An electron in a layer with a Coulomb-like wall potential and an electric field: hypervirial bounds

In effective atomic units, H = −½ d²/dz² + 1/z − ½z acts in the 1D continuum region 0 < z < 3, with ψ = 0 on both walls. The electric force is 0.5, towards the right wall. Use moments of the density to locate E, the lowest level, and its force on the wall at z = R = 3, meaning −∂E/∂R at fixed potential.

Bounds, including intermediate ones, are rounded outwards (lower ones down, upper ones up), and the e at which the search starts is rounded down. Gaps come from the printed numbers.

With z = 3x and e = 18E, u = ψ obeys −u″ + Qu = eu, where Q = 6/x − 27x. Let ∫u² dx = 1 and w = u′(1)². For g(0) = 0, the commutator with g∂ + ∂g gives ⟨Dg⟩ = g(1)w, where Dg = ½g‴ + 2(e − Q)g′ − Q′g. So
  g = x: w = 2e − 6⟨1/x⟩ + 81⟨x⟩
  g = x²: w = 4e⟨x⟩ − 18 + 135⟨x²⟩
  g = x³: w = 6e⟨x²⟩ + 3 − 30⟨x⟩ + 189⟨x³⟩
  g = x⁴: w = 8e⟨x³⟩ + 12⟨x⟩ − 42⟨x²⟩ + 243⟨x⁴⟩
  g = x⁵: w = 10e⟨x⁴⟩ + 30⟨x²⟩ − 54⟨x³⟩ + 297⟨x⁵⟩
  g = x⁶: w = 12e⟨x⁵⟩ + 60⟨x³⟩ − 66⟨x⁴⟩ + 351⟨x⁶⟩
  g = x⁷: w = 14e⟨x⁶⟩ + 105⟨x⁴⟩ − 78⟨x⁵⟩ + 405⟨x⁷⟩
  g = x⁸: w = 16e⟨x⁷⟩ + 168⟨x⁵⟩ − 90⟨x⁶⟩ + 459⟨x⁸⟩
If Dg > 0 inside and g(1) ≤ 0, the two sides have opposite signs, so no level has that e. Dg is linear in e, so checking two energies excludes all between. The windows below are placed knowing the levels, from local-energy bounds.

Since 1/z − ½z ≥ −7/6, and the lowest level without it is at least 0.5483, E ≥ −0.6184. The search therefore starts at e = −12.

g = −x + 3x² − 17x³ + 15x⁴ has g(1) = 0 and
  x·Dg = e(−2x + 12x² − 102x³ + 120x⁴) + 6 − 105x + 609x² − 225x³ − 3213x⁴ + 3645x⁵.
At e = −12 that is 6 − 81x + 465x² + 999x³ − 4653x⁴ + 3645x⁵, which stays above 2.8 on 0 < x < 1, coming closest near x = 0.08.
At e = −7 that is 6 − 91x + 525x² + 489x³ − 4053x⁴ + 3645x⁵, which stays above 2.1 on 0 < x < 1, coming closest near x = 0.09.
This excludes −12 ≤ e ≤ −7.

g = −x² + 4x³ − 13x⁴ + 16x⁵ − 6x⁶ has g(1) = 0 and
  x·Dg = e(−4x² + 24x³ − 104x⁴ + 160x⁵ − 72x⁶) + 30x − 276x² + 891x³ − 468x⁴ − 2763x⁵ + 4752x⁶ − 2106x⁷.
At e = −7 that is 30x − 248x² + 723x³ + 260x⁴ − 3883x⁵ + 5256x⁶ − 2106x⁷, which stays above 3.1x on 0 < x < 1, coming closest near x = 0.69.
At e = −3 that is 30x − 264x² + 819x³ − 156x⁴ − 3243x⁵ + 4968x⁶ − 2106x⁷, which stays above 0.22x on 0 < x < 1, coming closest near x = 0.64.
This excludes −7 ≤ e ≤ −3.

g = −x² + 6x³ − 36x⁴ + 112x⁵ − 162x⁶ + 108x⁷ − 27x⁸ has g(1) = 0 and
  x·Dg = e(−4x² + 36x³ − 288x⁴ + 1120x⁵ − 1944x⁶ + 1512x⁷ − 432x⁸) + 36x − 612x² + 4737x³ − 14634x⁴ + 13284x⁵ + 20304x⁶ − 54432x⁷ + 43740x⁸ − 12393x⁹.
At e = 16 that is 36x − 676x² + 5313x³ − 19242x⁴ + 31204x⁵ − 10800x⁶ − 30240x⁷ + 36828x⁸ − 12393x⁹, which stays above 0.18x on 0 < x < 1, coming closest near x = 0.46.
At e = 24 that is 36x − 708x² + 5601x³ − 21546x⁴ + 40164x⁵ − 26352x⁶ − 18144x⁷ + 33372x⁸ − 12393x⁹, which stays above 0.16x on 0 < x < 1, coming closest near x = 0.35.
This excludes 16 ≤ e ≤ 24.

Local-energy bounds show that the lowest level is the only one between e = −3 and 16, with the next Δ ≈ 36.3 higher. For each degree of g, linear programs extend chains of excluded windows inwards from those two values until the steps become small, each aimed part of the way to the known level and checked exactly. On what is left, any g with g(1) = 1 puts w between the extremes of Dg.
degree | new windows | e ≥ | e ≤ | gap/Δ | w ≥ | w ≤ | seconds
4 | 0 | −3 | 16 | 0.52 | – | – | 0.04
6 | 3 | −1 | 16 | 0.47 | 6 | 65 | 0.1
8 | 11 | 3.0 | 8.5 | 0.15 | 27 | 55 | 0.2
10 | 12 | 5.6 | 7.5 | 0.052 | 40 | 53 | 0.3
12 | 16 | 6.37 | 7.24 | 0.024 | 46.5 | 52.7 | 0.5
14 | 15 | 6.83 | 7.24 | 0.011 | 49.6 | 52.6 | 0.6
16 | 4 | 6.85 | 7.24 | 0.011 | 49.7 | 52.6 | 0.4
The best of these give 0.380 ≤ E ≤ 0.403, and the force w/(2R³) = w/54 lies between 0.920 and 0.975.

The eigenfunction has e ≈ 7.23, ⟨1/x⟩ ≈ 1.827, ⟨x⟩ ≈ 0.6057 and ⟨x²⟩ ≈ 0.3929 (uncertified), so the first relation reads w ≈ 14.46 − 10.96 + 49.06 ≈ 52.6.